Onsager's lower bound for the uranium atom

The uranium atom has 92 electrons and a fixed nucleus, with H = Σᵢ(−½∇ᵢ² − 92/rᵢ) + W (continuum, nonrelativistic, atomic units), where W sums 1/rᵢⱼ over 4186 pairs. Bound its lowest energy E by replacing W with a one-electron potential.

Bounds are rounded outwards (lower ones down, upper ones up). Gaps and percentages come from the printed numbers.

The Hartree–Fock determinant [Rn] 5f⁴ 6d 7s ⁷L gives E ≤ −25664. Its repulsion, 9584, is a spherical Hartree energy of 10016 less X = 432 for exchange and self-interaction. Dropping W leaves hydrogenic shells with 2, 8, 18, 32 and 32 electrons, so E ≥ −92²(2/2 + 8/8 + 18/18 + 32/32 + 32/50) ≥ −39273.

Smear each electron into a unit cloud ∝ exp(−|x − xᵢ|²/s²). By Newton's theorem two clouds repel by at most 1/rᵢⱼ, and the 92 clouds minus any screening charge σ have positive Coulomb energy, a square that we drop. If σ is a sum of Gaussians with charges q and radii a,

W ≥ Σᵢu(rᵢ) − D,  u(r) = Σq erf(r/√(a² + s²))/r − 1/(√(2π)s),  D = ΣΣqq′/√(π(a² + a′²)).

The electrons are now independent, so E is at least the sum of the 92 lowest levels of −½∇² − 92/r + u, less D. One Gaussian, with q = 68.6, a = 0.22 and s = 0.059, makes u = 68.6 erf(r/√0.051881)/r − 1/(0.059√(2π)) and D = 68.6²/(0.22√(2π)) ≤ 8533.67. Sturm counts bound the levels from below, per electron: 1s² −3899.70, 2s² −735.38, 2p⁶ −732.46, 3s² −184.51, 3p⁶ −179.18, 3d¹⁰ −167.84, 4s² −54.40, 4p⁶ −50.11, 4d¹⁰ −40.98, 5s² −29.75, 5p⁶ −28.08, 4f¹⁴ −26.58, 5d¹⁰ −24.80, 6s² −20.49, 5f¹² −19.72, so E ≥ −18732.40 − 8533.67 ≥ −27267.

Mean radii run from 0.016 to 5.6, so let each electron take, at each r, the allowed s that makes u largest. Each row refits the parameters (the first four rows start from the later ones), and its gap is measured from −25664.

Gaussians in σ | total charge | allowed widths | E ≥ | gap | gap/X | seconds
1 | 68.6 | 0.059 | −27267 | 1603 | 3.71 | 0.6
6 | 90.89 | 0.046 | −26626 | 962 | 2.23 | 0.9
5 | 91 | 0.027, 0.1 | −26276 | 612 | 1.42 | 1
6 | 91 | 0.022, 0.059, 0.19 | −26186 | 522 | 1.21 | 1
1 | 66.6 | all | −26974 | 1310 | 3.03 | 0.4
2 | 80.5 | all | −26219 | 555 | 1.28 | 0.6
3 | 87.6 | all | −26109 | 445 | 1.03 | 2
4 | 89.9 | all | −26087 | 423 | 0.979 | 2
5 | 90.4 | all | −26085 | 421 | 0.975 | 3
6 | 92 | all | −26083 | 419 | 0.970 | 3

Of the first row's gap, more Gaussians alone remove 40%, free widths alone 18%, and both 74%.

With the single width 0.046, (q, a) = (0.79, 0.042), (4.3, 0.056), (14.7, 0.099), (33.7, 0.26), (24.9, 0.67), (12.5, 1.9) gives D ≤ 9403.82 and, per electron, the lower bounds 1s² −3817.77, 2s² −680.63, 2p⁶ −670.53, 3s² −173.95, 3p⁶ −165.32, 3d¹⁰ −145.69, 4s² −48.96, 4p⁶ −44.55, 4d¹⁰ −35.40, 4f¹⁴ −21.97, 5s² −17.15, 5p⁶ −15.42, 5d¹⁰ −12.22, 6s² −9.90, 6p⁶ −9.41, 7s² −8.83, 7p⁴ −8.78, so E ≥ −17221.56 − 9403.82 ≥ −26626.

The last row's (q, a) = (1.6, 0.015), (4.9, 0.042), (14.5, 0.1), (33.9, 0.27), (24.1, 0.68), (13, 1.6) gives D ≤ 10046.27 (the unrounded sum of self-energies near 68.1, 228, 839, 1698, 341, 42.1 and cross terms near 198, 259, 226, 64.0, 14.7, 739, 686, 196, 44.9, 1926, 574, 133, 1260, 306, 203). At a few radii, with one term for each Gaussian and the smeared electron's self-energy last, adding the terms as rounded:

r | best s | u(r) | screened charge 92 − ru
0.01 | 0.011 | 88 + 125 + 162 + 141 + 40 + 9 − 36 = 529 | 86.7
0.03 | 0.017 | 50 + 106 + 157 + 141 + 40 + 9 − 23 = 480 | 77.6
0.1 | 0.036 | 16.0 + 48.5 + 118.4 + 134.4 + 39.6 + 9.2 − 11.1 = 355.0 | 56.5
0.3 | 0.085 | 5.3 + 16.3 + 48.3 + 97.9 + 37.3 + 9.0 − 4.7 = 209.4 | 29.2
1 | 0.30 | 1.60 + 4.90 + 14.50 + 33.88 + 22.72 + 8.00 − 1.33 = 84.27 | 7.7
3 | 1.1 | 0.53 + 1.63 + 4.83 + 11.30 + 8.03 + 4.21 − 0.36 = 30.17 | 1.5
10 | 4.2 | 0.160 + 0.490 + 1.449 + 3.387 + 2.408 + 1.298 − 0.095 = 9.097 | 1.0

Its lowest levels, beside those of the bare nucleus:

subshell | electrons | −92²/2n² | level ≥ | running sum
1s | 2 | −4232 | −3718.28 | −7436.56
2s | 2 | −1058 | −648.48 | −8733.52
2p | 6 | −1058 | −629.12 | −12508.24
3s | 2 | −470 | −164.49 | −12837.22
3p | 6 | −470 | −154.64 | −13765.06
3d | 10 | −470 | −135.68 | −15121.86
4s | 2 | −265 | −41.55 | −15204.96
4p | 6 | −265 | −36.92 | −15426.48
4d | 10 | −265 | −28.15 | −15707.98
4f | 14 | −265 | −15.98 | −15931.70
5s | 2 | −169 | −8.82 | −15949.34
5p | 6 | −169 | −7.00 | −15991.34
5d | 10 | −169 | −3.79 | −16029.24
6s | 2 | −118 | −1.16 | −16031.56
6p | 6 | −118 | −0.67 | −16035.58
5f | 6 | −169 | −0.19 | −16036.72

So E ≥ −16036.72 − 10046.27 ≥ −26083, and the gap of 419 is 1.6% of the upper bound's size and 4.4% of the repulsion. Compared with the determinant, the lowest filling has 2 more in 5f, with 1 fewer in 6d and 1 fewer in 7s. Deleting each Gaussian in turn, without refitting, costs 68, 326, 1395, 2685, 513 and 53.

Evaluating each step in the determinant splits the gap (uncertified):

source | first row | last row
smearing | 627 | 180
square: clouds about their spherical mean | 362 | 234
square: that mean minus σ | 476 | 3
the rest: orbital relaxation, mesh and rounding | 138 | 2

The hole energy, u minus the potential of σ, stands in for exchange. Per electron:

orbital | ⟨r⟩ | s there | exchange | hole energy | ratio
1s | 0.016 | 0.013 | −32.4 | −49.9 | 1.5
2s | 0.069 | 0.028 | −13.6 | −23.6 | 1.7
2p | 0.058 | 0.025 | −13.5 | −26.1 | 1.9
3s | 0.17 | 0.054 | −6.99 | −12.6 | 1.8
3p | 0.16 | 0.051 | −6.86 | −13.3 | 1.9
3d | 0.14 | 0.046 | −6.72 | −14.1 | 2.1
4s | 0.36 | 0.099 | −3.79 | −6.89 | 1.8
4p | 0.36 | 0.099 | −3.64 | −6.98 | 1.9
4d | 0.36 | 0.099 | −3.37 | −6.98 | 2.1
4f | 0.35 | 0.096 | −2.94 | −6.82 | 2.3
5s | 0.76 | 0.22 | −1.69 | −3.26 | 1.9
5p | 0.79 | 0.23 | −1.54 | −3.14 | 2.0
5d | 0.88 | 0.26 | −1.21 | −2.80 | 2.3
5f | 1.3 | 0.41 | −0.761 | −1.83 | 2.4
6s | 1.8 | 0.61 | −0.569 | −1.24 | 2.2
6p | 2.0 | 0.69 | −0.445 | −1.07 | 2.4
6d | 3.2 | 1.2 | −0.266 | −0.615 | 2.3
7s | 5.6 | 2.3 | −0.102 | −0.269 | 2.6

Summed over the determinant's electrons, hole energies overshoot exchange by 35, 96, 124, 117, 33, 5.4 and 0.17 in shells n = 1, 2, 3, 4, 5, 6 and 7. The Thomas–Fermi energy −0.768745 × 92^(7/3) = −29373 is provably too low, and with Scott's term 92²/2 it becomes −25141, which is provably too high. The gap is 2910 times the 7s orbital's binding energy, 0.144, far too coarse for ionization energies.